Electron capture from He⁺ (n = 2) into Cl¹⁶⁺ (n = 11)

An electron in ℝ³ has H = −½Δ − 17/r_A − 2/r_B in atomic units, with A and B fixed R apart. In ξ = (r_A+r_B)/R and η = (r_B−r_A)/R, the level 11nπ of ClHe¹⁸⁺ has axial angular momentum m = 1, no node in ξ and 9 nodes in η, and 12oπ has one more in η (the names are those of the united atom). How close do their energies E come for 15 ≤ R ≤ 25?

Bounds are rounded outwards (lower ones down, upper ones up). Percentages and the tables' bounds on the gap come from the printed numbers.

A's n = 11 parabolic state with n₁ = 0, n₂ = 9 has E ≈ −1.194 − 2/R − 297/(17R²) − 153.2/R³, and B's n = 2 state with n₂ = 0 has E ≈ −1/2 − 17/R + 51/(2R³). To order 1/R these uncertified curves meet at 15/(84/121) = 21.6, and with all their terms at 19.7. Their combinations have 9 + 0 = 9 or 10 nodes in η.

With E = −2p²/R², 2r_Ar_B(H−E) is the sum of X = −∂(ξ²−1)∂ + 1/(ξ²−1) + p²(ξ²−1) − 19Rξ on ξ > 1 and Y = −∂(1−η²)∂ + 1/(1−η²) + p²(1−η²) − 15Rη on |η| < 1. Both levels use X's lowest eigenvalue α, with Y's tenth or eleventh β. Those never coincide, so 11nπ and 12oπ can't cross. As α + β grows with p and vanishes at a level, the level is above a trial energy exactly when α + β > 0 there. On Laguerre and Legendre series, X and Y are diagonal plus a sum of squares. Dropping the squares beyond a cut gives exact floors under α and β, and zeroing the coefficients beyond it gives ceilings.
At R = 19.5 and p = 16.2, 11nπ has α ≤ −330.7 and β ≤ 329.4, so α + β ≤ −1.3, and 12oπ has α ≥ −330.8 and β ≥ 331.4, so α + β ≥ 0.6. In Y, 262.4(1−η²) − 292.5η crests at η = −0.56 with the value 343.9, 14.5 above 11nπ's β ≈ 329.4, so the electron has to tunnel from B to A.

At 19.5, cuts at N Laguerre and L Legendre terms give:
N | L | 11nπ | 12oπ | apart by at least | time
2 | 18 | [−3.88, −1.35] | [−2.81, −1.20] | overlap | 10 ms
3 | 20 | [−2.35, −1.37] | [−2.16, −1.27] | overlap | 10 ms
3 | 23 | [−1.67, −1.38] | [−1.43, −1.34] | overlap | 10 ms
3 | 26 | [−1.403, −1.387] | [−1.384, −1.371] | 0.003 | 10 ms
4 | 29 | [−1.3899, −1.3896] | [−1.3738, −1.3735] | 0.0158 | 10 ms
5 | 32 | [−1.3897, −1.3896] | [−1.3736, −1.3735] | 0.016 | 20 ms

From 15 to 25 the two trade places. The last column has each one's probability (uncertified) of being on B's side of the crest in Y's potential.
R | 11nπ | 12oπ | gap ≤ | on B
15 | [−1.64, −1.63] | [−1.48, −1.47] | 0.17 | 0.74, 0.19
18 | [−1.460, −1.459] | [−1.410, −1.409] | 0.051 | 0.84, 0.16
19 | [−1.410, −1.409] | [−1.388, −1.387] | 0.023 | 0.67, 0.31
19.5 | [−1.38964, −1.38963] | [−1.37356, −1.37355] | 0.0161 | 0.34, 0.65
20 | [−1.377, −1.376] | [−1.356, −1.355] | 0.022 | 0.08, 0.91
21 | [−1.360, −1.359] | [−1.315, −1.314] | 0.046 | 0.01, 0.98
25 | [−1.32, −1.31] | [−1.19, −1.18] | 0.14 | <0.01, >0.99

A table says nothing between its rows, but the product RE falls as R grows, by the virial theorem. So on a stretch [x, y] the gap is at least (y × 12oπ's floor at y − x × 11nπ's ceiling at x)/y. For instance,
on [22.8, 25], (22.8×1.33 − 25×1.19)/25 ≥ 0.0229;
on [21.5, 22.8], (21.5×1.352 − 22.8×1.25)/22.8 ≥ 0.0249;
on [20.74, 21.5], (20.74×1.363 − 21.5×1.296)/21.5 ≥ 0.0188;
on [19.56, 19.68], (19.56×1.3877 − 19.68×1.3674)/19.68 ≥ 0.0118;
on [19.44, 19.56], (19.44×1.3916 − 19.56×1.3716)/19.56 ≥ 0.0114;
on [19.31, 19.44], (19.31×1.3963 − 19.44×1.3755)/19.44 ≥ 0.0114;
on [16.6, 17.85], (16.6×1.54 − 17.85×1.413)/17.85 ≥ 0.0191;
on [15, 16.6], (15×1.639 − 16.6×1.442)/16.6 ≥ 0.0390.
16 stretches prove a gap of at least 0.0100, 34 stretches (0.8 s) prove 0.0150, and 63 stretches (1.4 s) prove 0.0158. So the least gap is in [0.0158, 0.0161], which fixes it to 1.9%; its top end is 3.2% of He⁺'s n = 2 binding energy.

The slopes of the two series differ by 15/R² − 34.9/R³ − 536/R⁴ = 0.0310 at R = 19.5. With that, Landau–Zener theory (no bound) gives even odds of capture in one passage at the radial speed π(0.0161)²/(2 ln 2 × 0.0310) = 0.019.